Delsarte–Yudin and Cohn–Woo three-point bounds for 29 particles on the sphere S³ with the exponential repulsion exp(−2r)

N = 29 classical particles lie on the unit sphere in ℝ⁴, and r is the chord between two. The energy E sums exp(−2r) over all 406 pairs, and E₀ is its minimum.

Bounds are rounded outwards (lower ones down, upper ones up). The percentages that pairs and triples leave or close come from the printed bounds, and shares of the slack are rounded so that they add up.

Write exp(−2r) as f(t), with t = x·y = 1 − r²/2. The zonal polynomials of S³ are P₁ = t, P₂ = (4t² − 1)/3, P₃ = 2t³ − t, P₄ = (16t⁴ − 12t² + 1)/5, P₅ = (16t⁵ − 16t³ + 3t)/3, P₆ = (64t⁶ − 80t⁴ + 24t² − 1)/7, … By the addition theorem, each structure factor S_k = 1 + (2/29) Σ_pairs P_k(t) is a sum of squares. For h = Σ c_k P_k,
E = 420.5 c₀ − 14.5 h(1) + Σ_pairs (f − h) + 14.5 Σ_(k≥1) c_k S_k,
so E₀ ≥ 420.5 c₀ − 14.5 h(1) if h ≤ f and c₁, c₂, … ≥ 0.

Where should h touch f? The uniform moments are ⟨t^j⟩ = 0, 1/4, 0, 1/8, 0, 5/64, … If S₁ to S_m vanished, a particle's 28 partners would have Σ t^j = 29⟨t^j⟩ − 1 = −1, 25/4, −1, 21/8, −1, 81/64, … up to j = m. Rule m, the Gauss or Radau quadrature for these sums, puts w partners at each root t of a polynomial. As f's derivatives are nonnegative, its Hermite interpolant there is an h ≤ f. Each has c_k ≥ 0, and proves E₀ ≥ 14.5 Σ w f. The last column is the rule's own 1 + Σ w P_(m+1)(t), which no real configuration can make negative. All entries are calculated from the unrounded t and w.
m | polynomial | t (w) | f(t) | lower bound | S_(m+1)
1 | 28t + 1 | −1/28 (28) | 0.05622 | 22.82 | −8.3
2 | (t + 1)(36t − 7) | −1 (5.4), 7/36 (22.6) | 0.01832, 0.07898 | 27.31 | −8.5
3 | 32t² + 4t − 7 | −0.534 (13.21), 0.409 (14.79) | 0.03009, 0.1138 | 30.164 | −3.6
4 | (t + 1)(42t² − 6t − 7) | −1 (1.77), −0.343 (14.45), 0.486 (11.78) | 0.01832, 0.03771, 0.1316 | 30.852 | −2.8
5 | 30t³ + 12t² − 11t − 2 | −0.765 (5.37), −0.164 (12.8), 0.530 (9.84) | 0.02333, 0.04726, 0.1438 | 31.0903 | 0.28
At m = 6 the rule needs w = −0.41 at t = −1. Rule 5 has S₇ = 4.6, S₈ = 1.5, S₉ = −1.6, S₁₀ = 0.99, S₁₁ = 1.0. Imposing S_k ≥ 0 up to k = 20 gives 31.1097.

For an explicit h of degree 5, round the nodes to −0.8, −0.8, −0.2, −0.2, 0.5, 0.5 (doubled where h is tangent). Calculated unrounded and shown to 6 decimals, f's divided differences are
order 0: 0.022489, 0.022489, 0.045122, 0.045122, 0.135335, 0.135335
order 1: 0.023705, 0.037722, 0.058252, 0.128876, 0.270671
order 2: 0.023361, 0.034217, 0.100891, 0.202563
order 3: 0.018095, 0.051288, 0.145246
order 4: 0.025533, 0.072275
order 5: 0.035956
h = 0.022489 + 0.023705(t + 0.8) + 0.023361(t + 0.8)² + 0.018095(t + 0.8)²(t + 0.2) + 0.025533(t + 0.8)²(t + 0.2)² + 0.035956(t + 0.8)²(t + 0.2)²(t − 0.5)
= 0.058914 + 0.081791t + 0.07741t² + 0.080667t³ + 0.079466t⁴ + 0.035956t⁵
= 0.088199 + 0.133361 P₁ + 0.102757 P₂ + 0.058311 P₃ + 0.024833 P₄ + 0.006742 P₅.
Here f − h = (t + 0.8)²(t + 0.2)²(t − 0.5)² f⁽⁶⁾(ξ)/720 ≥ 0, h(1) = 0.414203 and E₀ ≥ 31.081.

Could real particles follow rule 5? Call its shells A, B, C. The polynomials ℓ_a = Σ ℓ_ak P_k that are 1 on shell a and 0 on the others are 0.2093 − 0.4695 P₁ + 0.9639 P₂, 0.3726 − 0.5647 P₁ − 1.7981 P₂, 0.4181 + 1.0342 P₁ + 0.8343 P₂. Sums of their products would be uniform averages, so a pair in shell c, at t, would carry 29 Σ ℓ_ak ℓ_bk P_k(t)/n_k − ℓ_a(1)δ_bc − ℓ_b(1)δ_ac triangles with the other sides a and b, where n_k = 1, 4, 9 counts harmonics. The table uses the unrounded t and ℓ, and takes each triangle on one of its sides.
ab on c | Gram determinant | count
AA on A | −1.653 | −0.02
AB on A | −0.391 | 0.282
AC on A | 0.169 | 4.105
BB on A | 0.319 | 6.919
BC on A | 0.24 | 5.595
CC on A | −0.576 | 0.138
BB on B | 0.91 | 4.529
BC on B | 0.694 | 4.364
CC on B | 0.319 | 3.127
CC on C | 0.455 | 4.695
The count is negative for AA on A. The count is positive, although a negative determinant forbids the triangle, for AB on A and CC on A.

For three distinct particles x, y, z let u = x·y, v = x·z, p = y·z − uv and q = (1 − u²)(1 − v²). The zonal polynomials of the azimuths about x become Q₀ = 1, Q₁ = p, Q₂ = (3p² − q)/2, Q₃ = (5p³ − 3pq)/2, Q₄ = (35p⁴ − 30p²q + 3q²)/8, Q₅ = (63p⁵ − 70p³q + 15pq²)/8, … Averaged over triples, M_k[i, j] = 27⟨u^i v^j Q_k⟩ + ⟨u^(i+j) (1 − u²)^k⟩ is positive semidefinite, by the same addition theorem, and the Gram determinant requires q ≥ p². A semidefinite program adds this up to total degree D, and interval arithmetic verifies its bound.
D | moments | nearest shells t (w) with w > 0.06, uncertified | lower bound | seconds
10 | 66 | −0.8 (4.2), −0.4 (4.9), −0.08 (9.4), 0.54 (9.5) | no gain | 0.6
12 | 101 | …, −0.38 (4.8), −0.19 (2.3), −0.05 (7.2), 0.54 (9.1), 0.58 (0.3) | 31.1115 | 1.1
14 | 146 | …, −0.48 (1.4), −0.28 (6.4), −0.03 (6.5), 0.34 (0.4), 0.54 (9.1) | 31.1168 | 2.9
16 | 203 | …, −0.38 (4.8), −0.13 (7.4), 0.09 (2.3), 0.38 (0.6), 0.55 (8.7) | 31.1240 | 25

The best of 1000 numerical descents has, numerically, 16 kinds of site, with t from −0.883 to 0.627. Its verified energy gives 31.1240 ≤ E₀ ≤ 31.1554. Random positions average 37.948, so the correlation energy (the amount that the upper bound saves) is 6.793. Pairs alone leave 0.67% of the correlation energy. Triples close 0% of that at D = 10, 3.9% at D = 12, 15.5% at D = 14 and 31.3% at D = 16, leaving 0.46%.

At D = 16 the gain over pairs (uncertified) falls to 15% without M₁, 40% without M₂, 28% without M₃, 72% without M₄ and 50% without M₅. It stays above 95% without any one of q ≥ p² and M₀. These tests don't cover the other constraints. S₁ to S₉ are 0, 0, 0, 0.0044, 0.00041, 0.84, 3.7, 1.0, 0.18 in the relaxed optimum (where 0 means under 10⁻⁴) and 1.3×10⁻¹¹, 0.00011, 0.0026, 0.0017, 0.014, 1.2, 3.1, 0.85, 0.59 in the trial. On the trial, the certificate's slack comes from penalized triangles (28%), M₄ (21%), M₅ (19%), M₃ (10%), M₂ (8%), M₆ (7%) and smaller terms (7%). No pair's slack can exceed the gap, so interval bounds on it show that a ground state has every r ≥ 0.28.